Casimir inequalities for the spin-(1, ½, ½) Heisenberg twisted AB₂ chain

Each cell n ∈ ℤ has spins aₙ, bₙ and cₙ of lengths 1, ½ and ½ (ħ = 1), and

H = Σₙ [aₙ·bₙ + cₙ·aₙ₊₁ − aₙ·cₙ − bₙ·aₙ₊₁].

Bound the ground-state energy per cell, e, in exact rationals by adding angular momenta.

Bounds and percentage ranges are rounded outwards (lower ends down, upper ends up). The gap and percentages come from the printed bounds.

Averaged over n, let x = ⟨aₙ·bₙ + cₙ·aₙ₊₁⟩/2 and y = ⟨aₙ·cₙ + bₙ·aₙ₊₁⟩/2, so that e = 2x − 2y. A block here is two groups of spins, with one coupling inside each and one between them. The pairs in a group of total length A add up to [A(A + 1) − Σs(s + 1)]/2, and groups of lengths A ≥ B have a scalar product in [−B(A + 1), AB]. A block's lowest level, averaged over its images under the lattice's symmetries, is a linear inequality on the means, and a linear program combines these.

Single bonds give x ≥ −1 and y ≤ 1/2, so e ≥ −2 − 1 = −3. Such blocks of three, four, five or six gain nothing in x and y alone.

All two-group blocks of up to six among seven consecutive spins (ordered a₁, b₁, c₁, a₂, …), with 12 unknowns, stay at −3.

From above, take products of blocks in which two groups at full length are coupled to their least total spin. The projection theorem gives the moments, and a bond between blocks has their product. Periods of 1, 2 and 3 cells were searched.
- Single spins, repeated every two cells: point a₁, c₁, b₂ up and b₁, a₂, c₂ down. Then x = −1/2 and y = 1/2, so e ≤ −2.
- Pairs: nothing lower was found.
- Up to five spins: nothing lower was found.

Numerically, weighted clusters of 11 spins certify e ≥ −2.529 (0.3 s for the best cluster tried), and a matrix-product state of bond dimension 32 certifies e ≤ −2.501 (0.9 s). The gap between the rational bounds −3 and −2 is 1.00, about 40% of |e| ≈ 2.501. By the numerical bounds, the rational lower bound's own error is 47 to 50% of that gap.

The matrix-product state has x = −0.856 and y = 0.395 (uncertified). Its excess over −3 is the sum of each inequality's slack times its multiplier:

inequality | slack | multiplier | product
x ≥ −1 | 0.144 | 2 | 0.288
y ≤ 1/2 | 0.105 | 2 | 0.210

These products, from the rounded means, add up to 0.498.